Positive operators on two qubits: is AB + BA ≥ 0?

X, Y, Z are Pauli matrices, and a string is a product of them. Show that A and B are nonnegative, and decide whether AB + BA ≥ 0, as it would be for numbers.
  (a) A = 5 − X₁X₂ + Z₁X₂ − 3Y₁Y₂; B = 4 + 3X₂ + Y₁Y₂
  (b) A = 10 + 4X₁X₂ + 2Z₁X₂ + 4Y₁Y₂; B = 6 − 4X₂ + 4Y₁Y₂
  (c) A = 4 − 2X₁X₂ + Z₁X₂ + Y₁Y₂; B = 5 − 4X₂ + 3Y₁Y₂
  (d) A = 9 − X₁X₂ − 4Z₁X₂ + 4Y₁Y₂; B = 5 + 3X₂ + 2Y₁Y₂

Bounds are rounded outwards (lower ones down, upper ones up).

(a) A sum Σ aP of mutually anticommuting strings squares to Σ a², so it is at least −√(Σ a²). Splitting the terms into such groups,
  −X₁X₂ + Z₁X₂ ≥ −√(1 + 1) = −√2
  −3Y₁Y₂ ≥ −3
and A ≥ 2 − √2 ≥ 0.58. Likewise
  3X₂ + Y₁Y₂ ≥ −√(9 + 1) = −√10
and B ≥ 4 − √10 ≥ 0.83. If A and B commuted, that would settle it. But AB − BA = 18iY₁Z₂.

Anticommuting pairs drop out of the symmetric product: AB + BA = 34 − 6X₁ + 2Z₁Z₂ − 8X₁X₂ + 6Z₁ + 2X₁Z₂ + 8Z₁X₂ − 14Y₁Y₂ + 30X₂. The question is whether M = AB + BA = 34 + 2H is nonnegative, where H = −3X₁ + Z₁Z₂ − 4X₁X₂ + 3Z₁ + X₁Z₂ + 4Z₁X₂ − 7Y₁Y₂ + 15X₂.

Take the state (unnormalized, with Z = 1 on ↑):
  4|↑↑⟩ − 5|↑↓⟩ − 3|↓↑⟩ on sites 1 and 2, with ⟨X₁⟩ = ⟨X₁Z₂⟩ = −12/25, ⟨Z₁⟩ = 16/25, ⟨X₂⟩ = ⟨Z₁X₂⟩ = −4/5, ⟨X₁X₂⟩ = ⟨Y₁Y₂⟩ = 3/5, ⟨Z₁Z₂⟩ = −9/25
This gives ⟨H⟩ = −3·(−12/25) − 9/25 − 4·(3/5) + 3·(16/25) − 12/25 + 4·(−4/5) − 7·(3/5) + 15·(−4/5) = −19.28. Then ⟨M⟩ = 34 + 2·(−19.28) = −4.56, so the inequality is false. M's least eigenvalue (uncertified) is about −4.628.

(b) Grouping the terms,
  4X₁X₂ + 2Z₁X₂ ≥ −√(16 + 4) = −2√5
  4Y₁Y₂ ≥ −4
and A ≥ 6 − 2√5 ≥ 1.52. Likewise
  −4X₂ + 4Y₁Y₂ ≥ −√(16 + 16) = −4√2
and B ≥ 6 − 4√2 ≥ 0.34. But AB − BA = 32iY₁Z₂.

Now AB + BA = 152 − 32X₁ − 32Z₁Z₂ + 48X₁X₂ − 16Z₁ + 16X₁Z₂ + 24Z₁X₂ + 128Y₁Y₂ − 80X₂. The question is whether M = AB + BA = 152 + 8H is nonnegative, where H = −4X₁ − 4Z₁Z₂ + 6X₁X₂ − 2Z₁ + 2X₁Z₂ + 3Z₁X₂ + 16Y₁Y₂ − 10X₂.

Take the state:
  6|↑↓⟩ − 7|↓↑⟩ − 3|↓↓⟩ on sites 1 and 2, with ⟨X₁⟩ = −18/47, ⟨Z₁⟩ = −11/47, ⟨X₂⟩ = 21/47, ⟨X₁X₂⟩ = ⟨Y₁Y₂⟩ = −42/47, ⟨X₁Z₂⟩ = 18/47, ⟨Z₁X₂⟩ = −21/47, ⟨Z₁Z₂⟩ = −38/47
This gives ⟨H⟩ = −4·(−18/47) − 4·(−38/47) + 6·(−42/47) − 2·(−11/47) + 2·(18/47) + 3·(−21/47) + 16·(−42/47) − 10·(21/47) = −915/47 ≤ −19.4680. Then ⟨M⟩ = 152 + 8·(−915/47) = −176/47 ≤ −3.7446, so the inequality is false. M's least eigenvalue is about −3.943.

(c) Grouping the terms,
  −2X₁X₂ + Z₁X₂ ≥ −√(4 + 1) = −√5
  Y₁Y₂ ≥ −1
and A ≥ 3 − √5 ≥ 0.76. Likewise
  −4X₂ + 3Y₁Y₂ ≥ −√(16 + 9) = −5
and B ≥ 0. But AB − BA = 8iY₁Z₂.

Now AB + BA = 46 + 16X₁ + 12Z₁Z₂ − 20X₁X₂ − 8Z₁ + 6X₁Z₂ + 10Z₁X₂ + 34Y₁Y₂ − 32X₂. The question is whether M = AB + BA = 46 + 2H is nonnegative, where H = 8X₁ + 6Z₁Z₂ − 10X₁X₂ − 4Z₁ + 3X₁Z₂ + 5Z₁X₂ + 17Y₁Y₂ − 16X₂.

Take the state:
  4|↑↑⟩ + 3|↓↑⟩ + 5|↓↓⟩ on sites 1 and 2, with ⟨X₁⟩ = ⟨X₁Z₂⟩ = 12/25, ⟨Z₁⟩ = −9/25, ⟨X₂⟩ = 3/5, ⟨X₁X₂⟩ = 4/5, ⟨Y₁Y₂⟩ = −4/5, ⟨Z₁X₂⟩ = −3/5, ⟨Z₁Z₂⟩ = 16/25
This gives ⟨H⟩ = 8·(12/25) + 6·(16/25) − 10·(4/5) − 4·(−9/25) + 3·(12/25) + 5·(−3/5) + 17·(−4/5) − 16·(3/5) = −23.64. Then ⟨M⟩ = 46 + 2·(−23.64) = −1.28, so the inequality is false. M's least eigenvalue is about −1.317.

(d) Grouping the terms,
  −X₁X₂ − 4Z₁X₂ ≥ −√(1 + 16) = −√17
  4Y₁Y₂ ≥ −4
and A ≥ 5 − √17 ≥ 0.87. Likewise
  3X₂ + 2Y₁Y₂ ≥ −√(9 + 4) = −√13
and B ≥ 5 − √13 ≥ 1.39. But AB − BA = −24iY₁Z₂.

Now AB + BA = 106 − 6X₁ + 4Z₁Z₂ − 10X₁X₂ − 24Z₁ − 16X₁Z₂ − 40Z₁X₂ + 76Y₁Y₂ + 54X₂. The question is whether M = AB + BA = 106 + 2H is nonnegative, where H = −3X₁ + 2Z₁Z₂ − 5X₁X₂ − 12Z₁ − 8X₁Z₂ − 20Z₁X₂ + 38Y₁Y₂ + 27X₂.

Take the state:
  5|↑↑⟩ + 3|↑↓⟩ − 6|↓↑⟩ + 7|↓↓⟩ on sites 1 and 2, with ⟨X₁⟩ = −18/119, ⟨Z₁⟩ = −3/7, ⟨X₂⟩ = −54/119, ⟨X₁X₂⟩ = 2/7, ⟨X₁Z₂⟩ = −6/7, ⟨Y₁Y₂⟩ = −106/119, ⟨Z₁X₂⟩ = 114/119, ⟨Z₁Z₂⟩ = 29/119
This gives ⟨H⟩ = −3·(−18/119) + 2·(29/119) − 5·(2/7) − 12·(−3/7) − 8·(−6/7) − 20·(114/119) + 38·(−106/119) + 27·(−54/119) = −6396/119 ≤ −53.7478. Then ⟨M⟩ = 106 + 2·(−6396/119) = −178/119 ≤ −1.4957, so the inequality is false. M's least eigenvalue is about −1.544.